Is there a gap in a qubit chain with the moves 010 ↔ 011 and 110 ↔ 111?

Each site of an infinite chain has the states |0⟩, |1⟩, and H = Σhᵢ, where hᵢ acts on 3 consecutive sites as 2P₁ + 2P₂ + (1/2)P₃, with orthogonal projectors on
P₁: |010⟩ − |011⟩
P₂: |110⟩ − |111⟩
P₃: |101⟩
Bound Δ, the infimum of the positive spectrum over all finite defects and domain walls between zero-energy states.

All bounds are rounded outwards (lower ones down, upper ones up). The percentage width comes from the printed bounds, as does the percentage after “at least”, which is rounded down.

Up to period 3, the repeating pattern on which no term acts is 0.

Upper bounds. H maps a finite defect in such patterns only to other shapes and positions of it, and any positive level among these is at least Δ. A search of hundreds of defects for low levels gave this example:
- …000 1 000… reaches more than 1000 shapes. Keeping 3, 10, 40, 200, 1000 of them, always adding the narrowest neighbour (widths up to 3, 5, 7, 9, 11), and minimizing ⟨H²⟩/⟨H⟩, which ignores zero modes, gives Δ ≤ 0.519, 0.235, 0.1925, 0.18807, 0.18790.

On 4 sites, h₁+h₂ splits the strings on which it acts into connected classes:
0010 0011: [[1,−1], [−1,1]], eigenvalues 0, 2
0100 0101 0110 0111 (and 1 more with this spectrum): [[2,0,−2,0], [0,3,0,−2], [−2,0,4,−2], [0,−2,−2,4]]/2, characteristic polynomial 2x⁴ − 13x³ + 25x² − 14x + 1, eigenvalues 0.0833, 0.807, 2.15, 3.46
1010 1011: [[3,−2], [−2,3]]/2, eigenvalues 1/2, 5/2

On 5 sites, h₁+h₂+h₃ has these classes:
00010 00011 (and 1 more with this spectrum): [[1,−1], [−1,1]], eigenvalues 0, 2
00100 00101 00110 00111: [[2,0,−2,0], [0,3,0,−2], [−2,0,4,−2], [0,−2,−2,4]]/2, characteristic polynomial 2x⁴ − 13x³ + 25x² − 14x + 1, eigenvalues 0.0833, 0.807, 2.15, 3.46
01000 01001 01010 01011 01100 01101 01110 01111 (and 1 more with this spectrum): [[2,0,0,0,−2,0,0,0], [0,2,0,0,0,−2,0,0], [0,0,5,−2,0,0,−2,0], [0,0,−2,5,0,0,0,−2], [−2,0,0,0,4,0,−2,0], [0,−2,0,0,0,5,0,−2], [0,0,−2,0,−2,0,6,−2], [0,0,0,−2,0,−2,−2,6]]/2, characteristic polynomial 8x⁸ − 140x⁷ + 990x⁶ − 3641x⁵ + 7444x⁴ − 8355x³ + 4754x² − 1175x + 89, eigenvalues 0.131, 0.382, 0.811, 2.12, …
10100 10101 10110 10111: [[3,0,−2,0], [0,4,0,−2], [−2,0,5,−2], [0,−2,−2,5]]/2, characteristic polynomial 8x⁴ − 68x³ + 190x² − 199x + 64, eigenvalues 0.583, 1.31, 2.65, 3.96

Lower bounds. Let εₘ be the least nonzero level of m consecutive terms with open ends. Terms more than 2 apart commute, so their products are ≥ 0, and ‖h‖ ≤ 2. Squaring the block and adding its translates, as Knabe did, then gives Δ ≥ (mεₘ − 2² × 2)/(m − 2), which no length below makes positive. More flexibly, a semidefinite program makes Σᵢⱼhᵢhⱼ/(m − |i − j|) − γΣhᵢ/m + Y⊗1 − 1⊗Y ≥ 0 on the block, where Y acts on the excited states of m − 1 terms, within each class of strings that they connect. Over all translates Y cancels and only distant products are missing, so H² ≥ γH and Δ ≥ γ.
m | largest matrix | εₘ ≥ | in the class of | unknowns in Y | γ | seconds
3 | 8 | 0.0832 | 00100 | 24 | 0.0359 | 0.03
4 | 16 | 0.0832 | 000100 | 94 | 0.170 | 0.05
5 | 32 | 0.0832 | 0000100 | 366 | 0.1849 | 0.1
6 | 64 | 0.0832 | 00000100 | 1422 | 0.18724 | 0.8
7 | 128 | 0.0832 | 000000100 | 5582 | 0.18773 | 21
8 | 256 | 0.0832 | 0000000100 | – | not run | 0.08

What mattered at m = 6. Each version of that inequality is limited by a worst block state (uncertified), whose products at distance 0, 1, … add up to about the best γ, in units of its energy. With Y = 0 it has ≈0, ≈0, ≈0, ≈0, 33, 67% of its energy on successive terms (averaged over degenerate states), whereas Y forces equal shares.
version | % of its energy in the leading parts of h | products by distance | γ
Y = 0 | P₃: 49, P₁: 33, P₂: 18 | 1.268, −1.399, ≈0, ≈0, ≈0, ≈0 | none
no products beyond distance 2 | P₂: 51, P₃: 27, P₁: 22 | 1.586, −1.531, 0.086 | 0.140
full | P₂: 57, P₁: 23, P₃: 20 | 1.697, −1.718, 0.185, 0.020, 0.004, 0.001 | 0.18724

So 0.18773 ≤ Δ ≤ 0.18790, a width of 0.090% of the upper bound. The level ε₈ ≤ 0.0833, with ≈0, ≈0, ≈0, ≈0, ≈0, ≈0, 25, 75% of its energy on successive terms (averaged over its degenerate states), lies at least 55% below Δ: the ends put it inside the bulk gap.